Free energy of the Ising antiferromagnet on a two-dimensional net with coordination 2, 4 and 6

The infinite net has sites A, B, C and D in each cell (x,y). The bonds are A–B, A–B(−1,0), A–C, A–C(0,−1), B–C, B–C(1,0), B–D, B–D(0,−1) and their translates, where a bare letter means cell 0. Each site has a spin + or −, and δᵢⱼ is 1 for equal spins and 0 otherwise. The Boltzmann weight has a factor (3/5)^δᵢⱼ for each bond. Up to a shift of the energy's zero, that is H = −ΣJσᵢσⱼ with βJ = −0.255. Z sums these weights on a box of N sites with free boundaries. Bound p = lim (ln Z)/N, which is −βf per site.

Bounds are rounded outwards (lower ones down, upper ones up). Gaps and percentages come from the printed numbers.

The best product state found is uniform. By Gibbs–Bogoliubov, p is at least any state's entropy plus its mean log weight, here ln 2 + ln(3/5), so p ≥ 0.1823.

Order the sites by y, then x, then letter, and write the weight as a product of one factor W per site, which depends on that site and on a few earlier ones, its shield. Summing over the last site turns its W into a number R(shield), and so on backwards, so each site multiplies Z by between min R and max R. Moving a positive factor from some sites in one W to their translates in another leaves p unchanged, and can make R more even. Each site is numbered 0, and its shield 1, 2, … is the first k of its list, but always includes those before the semicolon, with which it interacts.
A: B(−1,0), C(0,−1); D(0,−1), C(1,−1), D(1,−1), D(−1,0), C(2,−1), C(−1,0), D(2,−1), D(−2,0)
B: A, D(0,−1); C(1,−1), B(−1,0), D(1,−1), C(2,−1), D(−1,0), D(2,−1), C(−1,0), C(3,−1)
C: B, A, B(−1,0); D(−1,0), C(−1,0), D(−2,0), C(−2,0), D(1,−1), C(1,−1), D(−3,0)
D: B; C, D(−1,0), C(−1,0), D(1,−1), C(1,−1), D(−2,0), C(2,−1), D(2,−1), C(−2,0)
Shield states are listed up to reversing all spins.

With nothing moved, only the sites that interact with site 0 matter.
A: W = (3/5)^(δ₀₁ + δ₀₂), so R(++) = 9/25 + 1 = 34/25, R(+−) = 2×3/5 = 6/5.
B: W = (3/5)^(δ₀₁ + δ₀₂), so R(++) = 9/25 + 1 = 34/25, R(+−) = 2×3/5 = 6/5.
C: W = (3/5)^(δ₀₁ + δ₀₂ + δ₀₃), so R(+++) = 27/125 + 1 = 152/125, R(++−) = R(+−+) = R(+−−) = 9/25 + 3/5 = 24/25.
D: W = (3/5)^δ₀₁, and R = 3/5 + 1 = 8/5 always.
Hence 6/5 × 6/5 × 24/25 × 8/5 ≤ e^(4p) ≤ 34/25 × 34/25 × 152/125 × 8/5, and 0.198 ≤ p ≤ 0.321.

At k = 1, move factors from 2,3 of C to 0,1 of A and 1,2 of C to 0,1 of B.
A: W = (3/5)^(δ₀₁ + δ₀₂) · (7/6)^δ₀₁, so R(++) = 21/50 + 1 = 71/50, R(+−) = 7/10 + 3/5 = 13/10.
B: W = (3/5)^(δ₀₁ + δ₀₂) · (7/6)^δ₀₁, so R(++) = 21/50 + 1 = 71/50, R(+−) = 7/10 + 3/5 = 13/10.
C: W = (3/5)^(δ₀₁ + δ₀₂ + δ₀₃) · (6/7)^(δ₁₂ + δ₂₃), so R(+++) = 0.1587 + 0.7347 = 0.8934, R(++−) = R(+−−) = 0.3086 + 0.5143 = 0.8229, R(+−+) = 0.3600 + 0.6000 = 0.9600.
D: W = (3/5)^δ₀₁, and R = 3/5 + 1 = 8/5 always.
Hence, rounding outwards, 13/10 × 13/10 × 0.8228 × 8/5 ≤ e^(4p) ≤ 71/50 × 71/50 × 0.9600 × 8/5, and 0.199 ≤ p ≤ 0.283.

At k = 3, move factors from 1,2 of A to 0,3 of B; 1,2 of B to 0,3 of A; 2,3 of C to 0,1 of A and 1,2 of C to 0,1 of B.
A: W = (3/5)^(δ₀₁ + δ₀₂) · (11/12)^(−δ₀₃ + δ₁₂) · (9/8)^δ₀₁, so R(+++) = 81/200 + 11/12 = 793/600, R(++−) = 297/800 + 1 = 1097/800, R(+−+) = 81/110 + 3/5 = 147/110, R(+−−) = 27/40 + 36/55 = 117/88.
B: W = (3/5)^(δ₀₁ + δ₀₂) · (12/11)^(δ₀₃ − δ₁₂) · (9/8)^δ₀₁, so R(+++) = 81/200 + 11/12 = 793/600, R(++−) = 297/800 + 1 = 1097/800, R(+−+) = 81/110 + 3/5 = 147/110, R(+−−) = 27/40 + 36/55 = 117/88.
C: W = (3/5)^(δ₀₁ + δ₀₂ + δ₀₃) · (8/9)^(δ₁₂ + δ₂₃), so R(+++) = 0.1707 + 0.7901 = 0.9608, R(++−) = R(+−−) = 0.3200 + 0.5333 = 0.8533, R(+−+) = 0.3600 + 0.6000 = 0.9600.
D: W = (3/5)^δ₀₁, and R = 3/5 + 1 = 8/5 always.
Hence, rounding outwards, 793/600 × 793/600 × 0.8533 × 8/5 ≤ e^(4p) ≤ 1097/800 × 1097/800 × 0.9608 × 8/5, and 0.217 ≤ p ≤ 0.266.

At k = 4, move factors from 1,2 of A to 0,3 of B; 2,3 of A to 2,0 of D; 1,2 of B to 0,3 of A; 1,4 of B to 0,1 of A; 2,3 of C to 0,1 of A; 1,2 of C to 0,1 of B and 1,3 of C to 0,4 of B.
A: W = (3/5)^(δ₀₁ + δ₀₂) · (9/10)^δ₁₂ · (41/40)^δ₂₃ · (11/10)^δ₀₃ · (23/24)^δ₀₁ · (9/8)^δ₀₁, so R(++++) = R(+++−) = 0.3938 + 0.9225 ≈ 1.316, R(++−+) = R(++−−) = 0.349 + 0.990 = 1.339, R(+−++) = R(+−+−) = 0.712 + 0.600 = 1.312, R(+−−+) = R(+−−−) = 0.663 + 0.677 = 1.340.
B: W = (3/5)^(δ₀₁ + δ₀₂) · (10/9)^δ₀₃ · (10/11)^δ₁₂ · (24/23)^δ₁₄ · (9/8)^(δ₀₁ + δ₀₄), so R(++++) = 1.429, R(+++−) = 1.432, R(++−+) = 1.486, R(++−−) = 1.505, R(+−++) = 0.8804 + 0.6261 ≈ 1.507, R(+−+−) = R(+−−−) = 0.750 + 0.675 = 1.425, R(+−−+) = 1.488.
C: W = (3/5)^(δ₀₁ + δ₀₂ + δ₀₃) · (8/9)^(δ₁₂ + δ₁₃ + δ₂₃), so R(++++) = R(+++−) = 0.1517 + 0.7023 = 0.8540, and otherwise R = 0.8533.
D: W = (3/5)^δ₀₁ · (40/41)^δ₀₂, so R(+−++) = R(+−+−) = R(+−−+) = R(+−−−) = 3/5 + 40/41 = 323/205, and otherwise R = 65/41.
Hence, rounding outwards, 1.311 × 1.425 × 0.8533 × 323/205 ≤ e^(4p) ≤ 1.340 × 1.507 × 0.8541 × 65/41, and 0.230 ≤ p ≤ 0.252.

Next, arbitrary moved factors are optimized for each side separately, the lower one by a local search. The upper bound is then the Markov entropy decomposition, which replaces the entropy per site by that of a site given its shield. Gaps are relative to Δ = p − 0.1823, the gain over uniformly random states, which is 0.0573 at the midpoint of the best bounds.
k | shield states | p ≥ | p ≤ | gap/Δ | time
1 | 9 | 0.201 | 0.278 | 134% | 0.06 s
2 | 10 | 0.201 | 0.278 | 134% | 0.05 s
3 | 16 | 0.224 | 0.258 | 59% | 0.07 s
4 | 32 | 0.233 | 0.246 | 23% | 0.08 s
6 | 128 | 0.2386 | 0.2406 | 3.5% | 0.1 s
8 | 512 | 0.23936 | 0.23992 | 0.98% | 0.3 s
10 | 2,048 | 0.23954 | 0.23973 | 0.33% | 2 s

The Bethe approximation, 0.2469, lies 13% of Δ above the best upper bound. At k = 8, the upper bound is 0.321 with nothing moved, no better with one-site factors, 0.24005 with pairs, no better with triples and 0.23992 with four-site factors, as with all factors.

The local distribution that attains the k = 10 upper bound has, uncertified, ⟨δᵢⱼ⟩ = 0.395, against 0.500 in the product state. With the weight (3/5)^(δᵢⱼ) changed to w^(δᵢⱼ), w = 10/17 gives p ≤ 0.22416 and w = 153/250 gives p ≤ 0.25542. As p is convex in ln w, with slope 2⟨δᵢⱼ⟩, chords to p ≥ 0.23954 prove 0.388 ≤ ⟨δᵢⱼ⟩ ≤ 0.401, averaged over bonds. For the entropy s = p − 2⟨δᵢⱼ⟩ ln(3/5) that means 0.635 ≤ s ≤ 0.650, out of ln 2 = 0.693.